Three proposed lower bounds for three attracting masses, 3, 3 and 7

In the 3D continuum (ħ = 1), three particles with masses 3, 3 and 7 have
H = p₁²/6 + p₂²/6 + p₃²/14 − 2/r₁₂ − 1/r₁₃ − 5/r₂₃.
E is the bottom of the spectrum at zero total momentum, with no exchange symmetry imposed.
Test these claims.
(a) Give the pairs 6/13, 10/13 and 10/13 of their own relative kinetic energy, which divides their ground states by those numbers: E ≥ −3/(6/13) − 1.05/(10/13) − (105/4)/(10/13).
(b) E is concave in the inverse masses and couplings, so they may be replaced by their means, 17/63 and 8/3. Hall and Post's bound then gives E ≥ −(9/8)·(8/3)²/(17/63).
(c) Replace each −g/r by its tangent in r², −3g/(2d) + gr²/(2d³), with g/d³ = 5mᵢmⱼ. All six modes then have frequency √65, so E ≥ 3√65 − 1.5·(180^(1/3) + 105^(1/3) + 2625^(1/3)).

Final and intermediate bounds are rounded outwards (lower ones down, upper ones up) unless marked otherwise, with their coefficients rounded in the safe direction. Gaps come from the printed bounds.

1. A trial state. Any state's mean energy bounds E from above. Put r₁₂ = x + y, r₁₃ = x + z, r₂₃ = y + z, with volume r₁₂r₁₃r₂₃ dx dy dz. For the weight exp(−αx − βy − γz), let Π = αβγ. In units of 1/Π³, the overlap (the integral of 1) is 2(α + β + γ)(αβ + αγ + βγ) − 4Π, and the integral of 1/r₁₂ is 2α²β² + (α + β + γ)Π. By parts, ψ = e^(−F) has ⟨p²⟩ = ⟨∇²F⟩/2. Take ψ = exp(−r₁₂ − 3r₁₃/2 − 4r₂₃).
ψ² has (α, β, γ) = (5, 10, 11), Π = 550 and overlap 2·26·215 − 4·550 = 8980. 1/r₁₂ gives 2·50² + 14300 = 19300, 1/r₁₃ gives 2·55² + 14300 = 20350 and 1/r₂₃ gives 2·110² + 14300 = 38500.
Then p₁² gives 19300 + (3/2)·20350 = 49825, p₂² gives 19300 + 4·38500 = 173300 and p₃² gives (3/2)·20350 + 4·38500 = 184525. The kinetic energy is (1/6)·49825 + (1/6)·173300 + (1/14)·184525 = 352575/7 and the net attraction is 2·19300 + 20350 + 5·38500 = 251450.
Multiplying the exponents by λ gives ⟨H⟩ ≤ 5.6089λ² − 28.001λ. At λ ≈ 2.496, E ≤ −28.001²/(4·5.6089) ≤ −34.94.

2. A bound that holds. Each of these momenta is conjugate to its pair's separation, and is squared using p₁ + p₂ + p₃ = 0:
k₁₂ = 0.8p₁ − p₂/5, k₁₂² = 0.8p₁² + p₂²/5 − 0.16p₃²
k₁₃ = 0.9p₁ − p₃/10, k₁₃² = 0.9p₁² − 0.09p₂² + p₃²/10
k₂₃ = 0.6p₂ − 0.4p₃, k₂₃² = −0.24p₁² + 0.6p₂² + 0.4p₃²
The kinetic energy is at least 0.181k₁₂² + 0.0852k₁₃² + 0.229k₂₃², term by term:
p₁²: 0.8·0.181 + 0.9·0.0852 − 0.24·0.229 ≤ 1/6
p₂²: 0.2·0.181 − 0.09·0.0852 + 0.6·0.229 ≤ 1/6
p₃²: −0.16·0.181 + 0.1·0.0852 + 0.4·0.229 ≤ 1/14
As ak² − g/r ≥ −g²/(4a), E ≥ −(4/0.181 + 1/0.0852 + 25/0.229)/4 ≥ −35.76.

3. The claims.
(a) comes to −41.99, and is sound. At zero total momentum the pairs' kinetic energies add up to the total with the weights (mᵢ + mⱼ)/13, which are 6/13, 10/13 and 10/13.
(b) comes to −29.65 (rounded down), and is false: the trial state lies at least 5.29 below it. Concavity runs the other way: the symmetric system is the mean of the six relabellings of this one, so its energy is at least E.
(c) comes to −12.06 (rounded down), and is false: the trial state lies at least 22.88 below it. −1/r is concave in r², so its tangents lie above it, and the number is an upper bound.

Result: −35.76 ≤ E ≤ −34.94. Relative to the trial state's total binding, 34.94, the gaps are 2.3% (shared kinetic energy) and 20.2% (claim (a)).